Counting the levels of a sum of inverse powers

In the continuum in three dimensions, H = −∇² + V(r) (ħ = 1, mass ½), with V(r) = −1/√r − 2/r. For E = −0.15, −0.2 and −0.3, limit the number N(ℓ) of levels below E with angular momentum ℓ, and the total Σ(2ℓ + 1)N(ℓ).

Limits and their constants are rounded outwards to the digits shown (lower ones down, upper ones up), before being turned into whole counts. The tables' limits and the percentages come from the printed numbers.

In t = ln r, N(ℓ) counts the levels of −d²/dt² − q below −λ², where λ = ℓ + ½ and q = r²(E − V). At E = −0.15, q = 2r + r^(3/2) − 0.15r², which peaks at r ≈ 37 and vanishes at 68.5. As q ≤ 93.72 ≤ 10.5², only ℓ ≤ 9 can count (Hardy). Each nodal interval needs its own share of ∫q₊^p dt, where q₊ = max(q, 0) (Bargmann for p = 1, otherwise Glaser–Martin–Grosse–Thirring):
∫q₊ dt ≈ 163.0402, times 1/2, gives N ≤ 81.53/λ
∫q₊² dt ≈ 10205, times 3/16, gives N ≤ 1913.5/λ³
∫q₊⁴ dt ≈ 6.1603×10⁷, times 945/8192, gives N ≤ 7107000/λ⁷
∫√q₊ dt ≈ 26.590, times 2/π, gives N ≤ 16.93, as V is monotonic (Calogero–Cohn)
Solvable wells in t, with y ∝ r^b, give both limits. Morse's c + A(2y − y²) has ⌈(√A − √(λ² − c))/|b| − ½⌉ levels. A negative count means none. Interval arithmetic proves:
(a) Aimed at ℓ = 0, y = (r/37)^(5/4) allows q ≥ 93(2y − y²), so N ≥ ⌈7.214 − 4λ/5⌉.
(b) Aimed at ℓ = 0, y = r/37 allows q ≤ 95(2y − y²), so N ≤ ⌈9.247 − λ⌉.
The table has the three integral limits that depend on λ, which are to be rounded down, and the lettered ones, which are to be rounded up. Then come the range that all the limits prove, Calogero and Cohn's included, and the true N from a validated node count.
ℓ | p=1 | p=2 | p=4 | (a) | (b) | proved | N
0 | 163.1 | 15400 | 910000000 | 6.81 | 8.75 | 7–9 | 8
1 | 54.4 | 567 | 416000 | 6.01 | 7.75 | 7–8 | 7
2 | 32.7 | 123 | 11700 | 5.21 | 6.75 | 6–7 | 6
3 | 23.3 | 44.7 | 1110 | 4.41 | 5.75 | 5–6 | 5
4 | 18.2 | 20.999 | 191 | 3.61 | 4.75 | 4–5 | 5
5 | 14.9 | 11.6 | 46.7 | 2.81 | 3.75 | 3–4 | 4
6 | 12.6 | 6.97 | 14.5 | 2.01 | 2.75 | 3 | 3
7 | 10.9 | 4.54 | 5.33 | 1.21 | 1.75 | 2 | 2
8 | 9.60 | 3.12 | 2.22 | 0.41 | 0.75 | 1 | 1
9 | 8.59 | 2.24 | 1.02 | −0.39 | −0.25 | 0 | 0
The total, 269, is bracketed by 7 + 21 + 30 + 35 + 36 + 33 + 39 + 30 + 17 = 248 and 9 + 24 + 35 + 42 + 45 + 44 + 39 + 30 + 17 = 285. For ℓ ≤ 9, Bargmann alone allows 1573, and all the integrals 712. Numerically, as λ rises from ½, N drops at λ ≈ 1.05, 2.19, 3.35, 4.51, 5.66, 6.82, 7.96 and 9.11. These have Σλ ≈ 40.65 and Σλ³ ≈ 1900, which are 50% and 99% of their Lieb–Thirring limits, 81.53 and 1913.5.

At E = −0.2, q = 2r + r^(3/2) − 0.2r², which peaks at r ≈ 23 and vanishes at 42.7. As q ≤ 50.51 ≤ 7.5², only ℓ ≤ 6 can count. The integrals are about 89.087, 3001.7, 5259300 and 19.812, so N ≤ 44.55/λ, 562.9/λ³, 606700/λ⁷ and 12.62.
(a) Aimed at ℓ = 0, y = (r/23)^(5/4) allows q ≥ 50(2y − y²), so N ≥ ⌈5.156 − 4λ/5⌉.
(b) Aimed at ℓ = 0, y = r/23 allows q ≤ 51(2y − y²), so N ≤ ⌈6.642 − λ⌉.
ℓ | p=1 | p=2 | p=4 | (a) | (b) | proved | N
0 | 89.1 | 4510 | 77700000 | 4.75 | 6.15 | 5–7 | 6
1 | 29.7 | 167 | 35600 | 3.95 | 5.15 | 4–6 | 5
2 | 17.9 | 36.1 | 995 | 3.15 | 4.15 | 4–5 | 4
3 | 12.8 | 13.2 | 94.3 | 2.35 | 3.15 | 3–4 | 3
4 | 9.90 | 6.18 | 16.3 | 1.55 | 2.15 | 2–3 | 2
5 | 8.10 | 3.39 | 3.99 | 0.75 | 1.15 | 1–2 | 1
6 | 6.86 | 2.05 | 1.24 | −0.05 | 0.15 | 0–1 | 1
The total, 104, is bracketed by 5 + 12 + 20 + 21 + 18 + 11 = 87 and 7 + 18 + 25 + 28 + 27 + 22 + 13 = 140.

At E = −0.3, q = 2r + r^(3/2) − 0.3r², which peaks at r ≈ 12 and vanishes at 22.5. As q ≤ 22.37 ≤ 5.5², only ℓ ≤ 4 can count. The integrals are about 40.214, 599.43, 205880 and 13.448, so N ≤ 20.11/λ, 112.4/λ³, 23750/λ⁷ and 8.57.
(a) Aimed at ℓ = 0, y = (r/12)^(5/4) allows q ≥ 22(2y − y²), so N ≥ ⌈3.252 − 4λ/5⌉.
(b) Aimed at ℓ = 0, y = r/12 allows q ≤ 23(2y − y²), so N ≤ ⌈4.296 − λ⌉.
ℓ | p=1 | p=2 | p=4 | (a) | (b) | proved | N
0 | 40.3 | 900 | 3040000 | 2.85 | 3.80 | 3–4 | 4
1 | 13.5 | 33.4 | 1400 | 2.05 | 2.80 | 3 | 3
2 | 8.05 | 7.20 | 38.92 | 1.25 | 1.80 | 2 | 2
3 | 5.75 | 2.63 | 3.70 | 0.45 | 0.80 | 1 | 1
4 | 4.47 | 1.24 | 0.64 | −0.35 | −0.20 | 0 | 0
The total, 30, is bracketed by 3 + 9 + 10 + 7 = 29 and 4 + 9 + 10 + 7 = 30.